Freezing one spin at a time: a lower bound for a C₁₂H₁₂ dianion with one hexagon in the Hubbard model

The neutral parent is C₁₂H₁₂, with the SMILES C=CC1=CC=C(C=C)C(=C)C1=C. Its 12 carbons, numbered in that order, have one π orbital each, and the 12 bonds are 1–2–…–8, 9–10, 11–12, 3–11, 6–9 and 9–11. The Hamiltonian is H = −t Σ hᵢⱼ + U Σ nᵢ↑nᵢ↓, where hᵢⱼ = Σσ (c†ᵢσ cⱼσ + h.c.) hops along a bond. Here t = 1 and U = 2, so energies are in units of t.

We bound E₀, the lowest energy of this finite lattice model with 14 π electrons, from below using only 12×12 matrices.

Bounds are rounded outwards (lower ones down, upper ones up), unless marked “about”. Gaps and percentages come from the printed numbers.

The Hückel levels are ±2.348, ±1.717, ±1.375, ±1, ±0.771 and ±0.234, so 14 free electrons close a shell below a gap of 0.537. Minimizing the one-body part and the interaction separately gives about −10.42. From above, the best determinant found, which breaks spin symmetry with |n↑ − n↓| up to 0.35, gives −6.215 and a Lanczos vector of spin 0 over 627,264 determinants gives E₀ ≤ −7.004, a correlation energy of 0.789.

Every multiplet has a state with seven electrons of each spin. Write H = H↑ + H↓, where H↑ has the up spins' one-body terms and half of the interaction. The down electrons don't move in H↑ (a Falicov–Kimball model), so its minimum is found by freezing them on seven atoms, raising those by 1, and filling the lowest seven levels. H↓ has the same minimum. There are 792 patterns, in 396 symmetry classes, and all were bounded in interval arithmetic in 0.03 s. These are the lowest eight and the highest two. A bond is cut if just one of its ends holds a frozen electron.

frozen on | equivalent patterns | bonds cut | moving electrons there | energy ≥
{2, 3, 4, 5, 7, 9, 11} | 2 | 7 | 3.04 | −3.8291
{2, 3, 4, 6, 7, 9, 11} | 2 | 6 | 3.02 | −3.8274
{1, 2, 3, 5, 7, 9, 11} | 2 | 8 | 3.06 | −3.7978
{1, 2, 4, 6, 7, 9, 11} | 2 | 8 | 3.10 | −3.7848
{1, 2, 4, 5, 7, 9, 11} | 2 | 9 | 3.14 | −3.7780
{1, 2, 3, 4, 7, 9, 11} | 2 | 6 | 3.11 | −3.7725
{1, 3, 5, 6, 7, 9, 11} | 2 | 7 | 3.04 | −3.7688
{1, 3, 4, 5, 7, 9, 11} | 2 | 8 | 3.07 | −3.7655
{1, 3, 4, 6, 8, 10, 12} | 2 | 10 | 3.53 | −3.2594
{1, 3, 4, 5, 8, 10, 12} | 2 | 7 | 3.60 | −3.2319

With {2, 3, 4, 5, 7, 9, 11} frozen, the filled levels are −1.694, −1.091, −0.775, −0.490, −0.414, 0 and 0.636, and the next is 1.284. Before rounding, the filled levels add up to the table's first energy, so E₀ ≥ 2×(−3.8291) = −7.6582. That closes 81% of the distance from −10.42 to the upper bound and leaves 83% of the correlation energy.

Nothing yet makes the frozen and the moving electrons share one density, as the two spins do at Sᶻ = 0 in any multiplet. Adding Σ wᵢ(nᵢ↑ − nᵢ↓) to H↑ and subtracting it from H↓ leaves H unchanged, and keeps the halves mirror images. A moving electron now pays wᵢ and a frozen one −wᵢ. The table gives mean densities per spin and atom for the pattern above, each rounded on its own, and tuned values of w, with w₁ = 0.

equivalent atoms | frozen | moving | trial state | w
1, 8 | 0 | 0.78 | 0.59 | 0
2, 7 | 1 | 0.33 | 0.55 | −0.08
3, 6 | 1/2 | 0.62 | 0.61 | −0.06
4, 5 | 1 | 0.51 | 0.58 | −0.05
9, 11 | 1 | 0.42 | 0.55 | −0.1
10, 12 | 0 | 0.85 | 0.63 | 0.04

lowest patterns now | bonds cut | filled levels' sum ≥ | Σw over the pattern | energy ≥
{1, 2, 4, 7, 9, 10, 12} | 8 | −3.8326 | −0.23 | −3.6026
{2, 5, 7, 8, 9, 10, 12} | 8 | −3.8324 | −0.23 | −3.6024
{2, 4, 5, 7, 9, 10, 12} | 9 | −3.8823 | −0.28 | −3.6023
{2, 4, 7, 9, 10, 11, 12} | 8 | −3.9312 | −0.33 | −3.6012
{1, 3, 4, 5, 6, 8, 9} | 7 | −3.9141 | −0.32 | −3.5941
{3, 5, 7, 8, 9, 10, 12} | 9 | −3.8040 | −0.21 | −3.5940

So E₀ ≥ 2×(−3.6026) = −7.2052, and the gap shrinks by 69%, to 26% of the correlation energy. For other U and electron numbers N the same steps give:

U | N | a lowest pattern at w = 0 | bonds cut | E₀ ≥ | with tuned w | E₀ ≤ (determinant)
−4 | 14 | {1, 3, 5, 7, 9, 10, 12} | 11 | −35.393 | −35.275 | −33.153
0.5 | 14 | {2, 3, 4, 5, 7, 9, 11} | 7 | −12.591 | −12.432 | −12.357
4 | 14 | {2, 3, 4, 6, 7, 9, 11} | 6 | −2.125 | −1.420 | 0.795
8 | 14 | {2, 3, 4, 6, 7, 9, 11} | 6 | 7.279 | 8.155 | 11.006
16 | 14 | {2, 3, 4, 6, 9, 10, 11} | 5 | 24.192 | 25.033 | 27.784
2 | 12 | {2, 4, 6, 8, 10, 11} | 12 | −10.482 | −10.482 | −9.088
2 | 16 | {2, 3, 4, 5, 6, 7, 9, 11} | 4 | −3.778 | −3.031 | −2.137